Two-electron density-matrix bounds for ClBeF, (4e, 4o)

The model geometry is linear, with these bond lengths in Å: Be–F 1.39; Be–Cl 1.81. H is the Coulomb Hamiltonian of 4 electrons in the 4 natural orbitals of a ¹A₁ CASSCF/cc-pVDZ solution, with 13 inner orbitals (9 a₁, 2 b₁, 2 b₂) kept full. This finite model is defined by its integrals in double precision, and its lower bounds say nothing about the continuum.

Orbitals (C2v labels; outer means beyond the valence shells):
1 (b₁), 2 (b₂): F 2pπ
3 (b₁), 4 (b₂): partly outer F pπ

The determinant Φ with occupations |2200⟩ lies at −573.7435 hartree. E is H's lowest singlet eigenvalue, in millihartree (mEh) from there, and −E will be called the correlation energy. How closely does each positivity condition bound E, and what does it forbid?

Energy bounds are rounded outwards (lower ones down, upper ones up). The gaps and percentages that follow come from the printed numbers, and are rounded down where marked ≥.

⟨H⟩ is linear in the one- and two-electron density matrices (the moments), so its minimum under conditions that every state obeys is a lower bound, here certified in interval arithmetic. The minimizing moments are called the optimum. With annihilators a, occupations n = a†a and their total N, ⟨B†B⟩ ≥ 0 for any linear combination B of monomials aa (D), a†a† (Q) or a†a (G). For aaa (T1) or a†aa (T2), the three-electron terms cancel in ⟨B†B + BB†⟩ ≥ 0. The moments are spin-invariant, and obey the sum rules ⟨X(N − 4)⟩ = ⟨XS_z⟩ = 0 for X = 1 or a†a. So the 4 electrons form 3 singlet and 3 triplet pairs, as do the 4 holes. The 50 distinct moments fill blocks of these sizes.
operators | A₁ | A₂ | B₁ | B₂
D, Q, spin 0 | 6 | 4 | 0 | 0
D, Q, spin 1 | 2 | 4 | 0 | 0
G, spin 0 | 8 | 8 | 0 | 0
G, spin 1 | 8 | 8 | 0 | 0
T1, spin 1/2 | 0 | 0 | 10 | 10
T1, spin 3/2 | 0 | 0 | 2 | 2
T2, spin 1/2 | 0 | 0 | 32 | 32
T2, spin 3/2 | 0 | 0 | 12 | 12

H couples Φ by V = 276 mEh to a function with occupations |1111⟩ that lies Δ = 2750 above it, so those two alone reach about Δ/2 − √(V² + Δ²/4) = −27. Full CI (12 ¹A₁ functions) gives a state Ψ with the leading weights |2200⟩ 0.983, |1111⟩ 0.0078, |0220⟩ 0.0043, |2002⟩ 0.0043 and occupations 1.983, 1.983, 0.017, 0.017. Ψ proves E ≤ −48.8478 and is numerically exact, so a lower bound's gap to that is its own slack. Among cheaper upper bounds, CISD (9 functions) gives −48.18 and CISDT (11 functions) gives −48.42.

In the ladder, Pauli caps each spin orbital at one electron. An eigenvalue is the least value of a condition's mean square over B with coefficients of norm 1, and the last column has those below −10⁻⁵ of the next two conditions, at each optimum.
conditions | E ≥ | gap | gap over −E | seconds | eigenvalues
D | −229.7 | 180.8522 | 370% | 0.01 | Q −0.94, G −0.97
D+Pauli | −229.7 | 180.8522 | 370% | 0.01 | Q −0.94, G −0.97
DQ | −164.7 | 115.8522 | 237% | 0.01 | G −0.20, T1 −0.084
DG | −50.146 | 1.2982 | 2.7% | 0.01 | Q −0.0037, T1 −0.0025
DQG | −49.351 | 0.5032 | 1.0% | 0.02 | T1 −0.00009, T2 −0.00019
DQG+T1 | −49.259 | 0.4112 | 0.84% | 0.02 | T2 −0.00017
DQG+T2 | −48.9468 | 0.0990 | 0.20% | 0.04 | –
DQG+T1+T2 | −48.9468 | 0.0990 | 0.20% | 0.04 | –

The D+Pauli optimum violates Q, for example on orbitals 1, 2 [F 2pπ]. Take B₁ = a†₁↑a†₁↓ and B₂ = a†₂↑a†₂↓.
rounded mean of | Ψ | D+Pauli
B₁†B₁ = (1−n₁↑)(1−n₁↓) = 1 − n₁↑ − n₁↓ + n₁↑n₁↓ | 0.004 | −0.164
B₂†B₂ = (1−n₂↑)(1−n₂↓) = 1 − n₂↑ − n₂↓ + n₂↑n₂↓ | 0.004 | −0.164
B₁†B₂ = a₁↓a₁↑a†₂↑a†₂↓ = a†₂↑a†₂↓a₁↓a₁↑ | 0.001 | −0.778
The last column's −0.164 for B₁ is already impossible, and the cross term makes it worse. For B = B₁ + B₂, ⟨B†B⟩ = −0.164 − 0.164 − 2×0.778 = −1.884, against 0.010 in Ψ. In all, Q closes 36% of the D+Pauli gap. Imposing this 2×2 block alone gives E ≥ −168.3, or 94% of the gain from Q. All of Q on these 2 orbitals gives E ≥ −168.3, or 94% of that gain.

The DQ optimum violates G, for example on orbitals 1, 2 [F 2pπ] and 3, 4 [partly outer F pπ]. Take B₁ = a†₄↑a₂↑, B₂ = a†₃↓a₁↓ and B₃ = a†₁↑a₃↑.
rounded mean of | Ψ | DQ
B₁†B₁ = n₂↑(1−n₄↑) = n₂↑ − n₂↑n₄↑ | 0.992 | 0.968
B₂†B₂ = n₁↓(1−n₃↓) = n₁↓ − n₁↓n₃↓ | 0.992 | 0.968
B₃†B₃ = (1−n₁↑)n₃↑ = n₃↑ − n₁↑n₃↑ | 0.008 | 0.032
B₁†B₂ = a†₂↑a₄↑a†₃↓a₁↓ = −a†₂↑a†₃↓a₄↑a₁↓ | −0.005 | 0.000
B₁†B₃ = a†₂↑a₄↑a†₁↑a₃↑ = a†₁↑a†₂↑a₄↑a₃↑ | 0.038 | 0.174
B₂†B₃ = a†₁↓a₃↓a†₁↑a₃↑ = a†₁↑a†₁↓a₃↓a₃↑ | −0.065 | −0.177
For B = B₁ − B₂ − 4B₃, the last column gives ⟨B†B⟩ = 0.968 + 0.968 + 16×0.032 − 2×0.000 − 8×0.174 − 8×0.177 = −0.360, against 1.298 in Ψ. In all, G closes 99.6% of the DQ gap. Imposing this 3×3 block alone gives E ≥ −130.5, or 30% of the gain from G.

The DG optimum violates Q, for example on orbitals 1, 2 [F 2pπ] and 3, 4 [partly outer F pπ]. Take B₁ = a†₃↑a†₃↓, B₂ = a†₄↑a†₄↓, B₃ = a†₂↑a†₂↓ and B₄ = a†₁↑a†₁↓.
rounded mean of | Ψ | DG
B₁†B₁ = (1−n₃↑)(1−n₃↓) = 1 − n₃↑ − n₃↓ + n₃↑n₃↓ | 0.9878 | 0.9881
B₂†B₂ = (1−n₄↑)(1−n₄↓) = 1 − n₄↑ − n₄↓ + n₄↑n₄↓ | 0.9878 | 0.9881
B₃†B₃ = (1−n₂↑)(1−n₂↓) = 1 − n₂↑ − n₂↓ + n₂↑n₂↓ | 0.0044 | 0.0046
B₄†B₄ = (1−n₁↑)(1−n₁↓) = 1 − n₁↑ − n₁↓ + n₁↑n₁↓ | 0.0044 | 0.0046
B₁†B₂ = a₃↓a₃↑a†₄↑a†₄↓ = a†₄↑a†₄↓a₃↓a₃↑ | 0.0010 | 0.0030
B₁†B₃ = a₃↓a₃↑a†₂↑a†₂↓ = a†₂↑a†₂↓a₃↓a₃↑ | −0.0077 | −0.0212
B₁†B₄ = a₃↓a₃↑a†₁↑a†₁↓ = a†₁↑a†₁↓a₃↓a₃↑ | −0.0653 | −0.0706
B₂†B₃ = a₄↓a₄↑a†₂↑a†₂↓ = a†₂↑a†₂↓a₄↓a₄↑ | −0.0653 | −0.0706
B₂†B₄ = a₄↓a₄↑a†₁↑a†₁↓ = a†₁↑a†₁↓a₄↓a₄↑ | −0.0077 | −0.0212
B₃†B₄ = a₂↓a₂↑a†₁↑a†₁↓ = a†₁↑a†₁↓a₂↓a₂↑ | 0.0010 | 0.0002
For B = B₁ + B₂ + 8B₃ + 8B₄, the last column gives ⟨B†B⟩ = 0.9881 + 0.9881 + 64×0.0046 + 64×0.0046 + 2×0.0030 − 16×0.0212 − 16×0.0706 − 16×0.0706 − 16×0.0212 + 128×0.0002 = −0.3410, against 0.3328 in Ψ. In all, Q closes 61% of the DG gap. Imposing this 4×4 block alone gives E ≥ −49.370, or 98% of the gain from Q.

The DQG optimum violates T1, for example on orbitals 1, 2 [F 2pπ] and 3, 4 [partly outer F pπ]. Take B₁ = a₃↑a₂↓a₂↑ and B₂ = a₄↓a₂↑a₁↑ (braces are anticommutators).
rounded mean of | Ψ | DQG
{B₁†, B₁} = n₂↑n₂↓n₃↑ + (1−n₂↑)(1−n₂↓)(1−n₃↑) = 1 − n₂↑ − n₂↓ − n₃↑ + n₂↑n₂↓ + n₂↑n₃↑ + n₂↓n₃↑ | 0.00854 | 0.00883
{B₂†, B₂} = n₁↑n₂↑n₄↓ + (1−n₁↑)(1−n₂↑)(1−n₄↓) | 0.00297 | 0.00284
{B₁†, B₂} = −[n₂↑ + (1−n₂↑)]a†₂↓a†₃↑a₄↓a₁↑ = −a†₂↓a†₃↑a₄↓a₁↑ | −0.00503 | −0.00508
In the last column the cross term's size exceeds the Cauchy–Schwarz limit √(0.00883×0.00284) = 0.00501. For B = 3B₁ + 5B₂, ⟨B†B + BB†⟩ = 9×0.00883 + 25×0.00284 − 30×0.00508 = −0.00193, against 0.00021 in Ψ. In all, T1 closes 18% of the DQG gap. Imposing this 2×2 block alone gives E ≥ −49.301, or 54% of the gain from T1.

T2 closes 80% of the DQG gap. Its eigenvalue −0.00019 at that optimum belongs to B = 0.37 a†₂↓a₄↓a₁↑ + 0.32 n₃↑a₁↑ − 0.31 a†₁↓a₄↓a₂↑ − 0.27 n₄↓a₃↑ + 0.24 a†₂↑a₄↑a₁↑ + …

T2 closes 76% of the DQG+T1 gap. Its eigenvalue −0.00017 at that optimum belongs to B = 0.62 n₃↑a₁↑ + 0.40 n₃↓a₁↑ − 0.36 a†₄↑a₃↑a₂↑ − 0.29 a†₄↓a₃↑a₂↓ + 0.29 n₄↓a₁↑ + …

The optima's moments, here and above, are uncertified. In this selection, n with no arrow counts both spins, and S is an orbital's spin.
rounded mean of | Ψ | DQG+T1+T2 | DQG+T1 | DQG | DQ
n₁, n₂ | 1.983 | 1.983 | 1.983 | 1.983 | 1.937
n₃, n₄ | 0.017 | 0.017 | 0.017 | 0.017 | 0.063
a†₃↑a†₃↓a₁↓a₁↑ | −0.065 | −0.066 | −0.066 | −0.067 | −0.177
a†₄↑a†₄↓a₁↓a₁↑ | −0.008 | −0.008 | −0.008 | −0.005 | −0.008
S₁·S₃ | −0.006 | −0.005 | −0.006 | −0.006 | 0.000

So −48.9468 ≤ E ≤ −48.8478. CISD provably holds at least 48.18/49.351 ≥ 97.6% of the correlation energy by DQG, and 48.18/48.9468 ≥ 98.4% by DQG+T1+T2.